Casimir inequalities for a spin-(1, ½, ½) Heisenberg strip with three sites and two triangles per cell

Each cell n ∈ ℤ has spins aₙ, bₙ and cₙ of lengths 1, ½ and ½ (ħ = 1), and

H = Σₙ [aₙ·bₙ + aₙ·cₙ + aₙ·aₙ₊₁ + bₙ·cₙ + cₙ·aₙ₊₁].

Bound the ground-state energy per cell, e, in exact rationals by adding angular momenta.

Bounds and percentage ranges are rounded outwards (lower ends down, upper ends up), but a fraction's decimal after ≈ is rounded to the nearest. The gap and percentages come from the printed bounds.

Averaged over n, let x = ⟨aₙ·bₙ⟩, y = ⟨aₙ·cₙ⟩, z = ⟨aₙ·aₙ₊₁⟩, u = ⟨bₙ·cₙ⟩ and v = ⟨cₙ·aₙ₊₁⟩, so that e = x + y + z + u + v. A block here is two groups of spins, with one coupling inside each and one between them. The pairs in a group of total length A add up to [A(A + 1) − Σs(s + 1)]/2, and groups of lengths A ≥ B have a scalar product in [−B(A + 1), AB]. A block's lowest level is a linear inequality on the means, and a linear program combines these.

Single bonds give x ≥ −1, y ≥ −1, z ≥ −2, u ≥ −3/4 and v ≥ −1, so e ≥ −1 − 1 − 2 − 3/4 − 1 = −23/4 = −5.75.

Blocks of three spins:
- b₁·(a₁ + c₁) ≥ −½×(3/2 + 1), so x + u ≥ −5/4 (the last optimum had −7/4).
- (a₁ + c₁ + a₂)² ≥ 3/4 (spin ½ or more) puts its three pairs' sum at or above (3/4 − 2×2 − 3/4)/2, so y + z + v ≥ −2 (was −4).
Then e = (x + u) + (y + z + v) ≥ −5/4 − 2 = −13/4 = −3.25. An optimal point is x = −1, y = 1/2, z = −3/2, u = −1/4, v = −1.

Blocks of up to four spins:
- With a₁ + c₁ of length ½ or 3/2, 3 (a₁ + c₁)·(b₁ + a₂) + 5 a₁·c₁ is at least −15/4 − 5 = −35/4 or −45/4 + 5/2 = −35/4, so 3x + 5y + 3z + 3u + 3v ≥ −35/4.
- With a₁ + c₁ of length ½ or 3/2, 3 b₁·(a₁ + c₁) + a₁·c₁ is at least −9/4 − 1 = −13/4 or −15/4 + 1/2 = −13/4, so 3x + y + 3u ≥ −13/4.
- a₂·(a₁ + c₁ + b₂) ≥ −1×(2 + 1), so x + z + v ≥ −3 (was −7/2).
- a₂·(a₁ + c₁ + a₃) ≥ −1×(5/2 + 1), so 2z + v ≥ −7/2 (was −4).
- c₁·(b₁ + a₂) ≥ −½×(3/2 + 1), so u + v ≥ −5/4.
Then e = (7/39)(3x + 5y + 3z + 3u + 3v) + (4/39)(3x + y + 3u) + (2/13)(x + z + v) + (2/13)(2z + v) + (2/13)(u + v) ≥ −245/156 − 1/3 − 6/13 − 7/13 − 5/26 = −161/52 ≈ −3.0962. An optimal point is x = −21/26, y = 7/26, z = −17/13, u = −19/52, v = −23/26.

Blocks of five spins:
- a₂·(a₁ + c₁ + b₂ + a₃) ≥ −1×(3 + 1), so x + 2z + v ≥ −4 (was −56/13).
Then e = (5/27)(3x + 5y + 3z + 3u + 3v) + (2/27)(3x + y + 3u) + (2/9)(x + 2z + v) + (2/9)(u + v) ≥ −175/108 − 13/54 − 8/9 − 5/18 = −109/36 ≈ −3.0278. An optimal point is x = −8/9, y = 1/6, z = −19/18, u = −1/4, v = −1. Such blocks of six gain nothing in x, y, z, u and v alone.

Bring in the uncoupled p = ⟨bₙ·aₙ₊₁⟩, which must cancel in the end:
- With a₁ + b₁ + a₂ of length ½, 3/2 or 5/2, 3 c₁·(a₁ + b₁ + a₂) + a₁·b₁ + a₁·a₂ + b₁·a₂ is at least −9/4 − 2 = −17/4, −15/4 − 1/2 = −17/4 or −21/4 + 2 = −13/4, so x + 3y + z + 3u + 3v + p ≥ −17/4.
- b₁·a₂ ≤ ½×1, so p ≤ 1/2.
Then e = (2/21)(3x + 5y + 3z + 3u + 3v) + (1/7)(x + 3y + z + 3u + 3v + p) + (2/21)(3x + y + 3u) + (2/7)(x + 2z + v) − (1/7)p ≥ −5/6 − 17/28 − 13/42 − 8/7 − 1/14 = −83/28 ≈ −2.9643. An optimal point is x = −13/14, y = 1/14, z = −8/7, u = −5/28, v = −11/14, p = 1/2.

All two-group blocks of up to six among seven consecutive spins (ordered a₁, b₁, c₁, a₂, …), with 18 unknowns, give e ≥ −673/244 ≈ −2.7582 from 6 inequalities, a separate certificate that is not printed. The uncoupled p was picked with hindsight, by trying subsets of the means in this program's certificate.

From above, take products of blocks in which two groups at full length are coupled to their least total spin. The projection theorem gives the moments, and a bond between blocks has their product. Periods of 1, 2 and 3 cells were searched.
- Single spins, repeated every two cells: point a₁, c₁, b₂ up and b₁, a₂, c₂ down. Then x = −1/2, y = 1/2, z = −1, u = −1/4 and v = −1/2, so e ≤ −7/4 = −1.75.
- Pairs, repeated every two cells: couple a₁ with b₁ to total spin ½, pointing up, so that ⟨a₁·b₁⟩ = −1, ⟨aᶻ₁⟩ = 2/3 and ⟨bᶻ₁⟩ = −1/6; likewise a₂ with c₁, pointing down; couple b₂ with c₂ to a singlet, so that ⟨b₂·c₂⟩ = −3/4. Then x = (−1 + 0)/2 = −1/2, y = (1/9 + 0)/2 = 1/18, z = −4/9, u = (−1/36 − 3/4)/2 = −7/18 and v = (−1 + 0)/2 = −1/2, so e ≤ −16/9 ≈ −1.7778.
- Up to five spins, repeated every two cells: couple b₁ + a₂ (spin 3/2) with c₁ to total spin 1, pointing down, so that ⟨b₁·c₁⟩ = −5/12, ⟨c₁·a₂⟩ = −5/6, ⟨bᶻ₁⟩ = −5/12, ⟨aᶻ₂⟩ = −5/6 and ⟨cᶻ₁⟩ = 1/4; likewise b₂ + a₃ with c₂, pointing up. Then x = −25/72, y = 5/24, z = −25/36, u = −5/12 and v = −5/6, so e ≤ −25/12 ≈ −2.0833.

Numerically, locally translation-invariant density matrices on 9 spins certify e ≥ −2.628 (0.6 s for the best cluster tried), and a matrix-product state of bond dimension 32 certifies e ≤ −2.555 (1 s). The gap between the rational bounds −673/244 (from all two-group blocks) and −25/12 is 0.675, about 26% of |e| ≈ 2.555. By the numerical bounds, the rational lower bound's own error is 19 to 31% of that gap.

The matrix-product state has x = −0.628, y = 0.366, z = −1.097, u = −0.477, v = −0.720 and p = 0.454 (uncertified). Its excess over −83/28 is the sum of each inequality's slack times its multiplier:

inequality | slack | multiplier | product
3x + 5y + 3z + 3u + 3v ≥ −35/4 | 1.814 | 2/21 | 0.173
x + 3y + z + 3u + 3v + p ≥ −17/4 | 0.486 | 1/7 | 0.069
3x + y + 3u ≥ −13/4 | 0.301 | 2/21 | 0.029
x + 2z + v ≥ −4 | 0.458 | 2/7 | 0.131
p ≤ 1/2 | 0.046 | 1/7 | 0.007

These products, from the rounded means, add up to 0.409.

With coupling J on the v bonds, e = x + y + z + u + Jv. Keep to coupled pairs. Other blocks then matter too:
- With b₁ + c₁ of length 0 or 1, a₁·(b₁ + c₁) + 2 b₁·c₁ is at least 0 − 3/2 = −3/2 or −2 + 1/2 = −3/2, so x + y + 2u ≥ −3/2.
- a₂·(a₁ + b₂ + a₃) ≥ −1×(5/2 + 1), so x + 2z ≥ −7/2.
- a₂·(a₁ + b₂ + c₂ + a₃) ≥ −1×(3 + 1), so x + y + 2z ≥ −4.

J | optimal x, y, z, u, v | e ≥
0 to 3/7 | −1/2, −1/2, −3/2, −1/4, 1/6 | −11/4 + (1/6)J
3/7 to 5/7 | −1/2, 1/14, −3/2, −15/28, −1/2 | −69/28 − (1/2)J
5/7 to 1 | −11/18, 1/6, −4/3, −19/36, −13/18 | −83/36 − (13/18)J
1 to 4 | −8/9, 1/6, −19/18, −1/4, −1 | −73/36 − J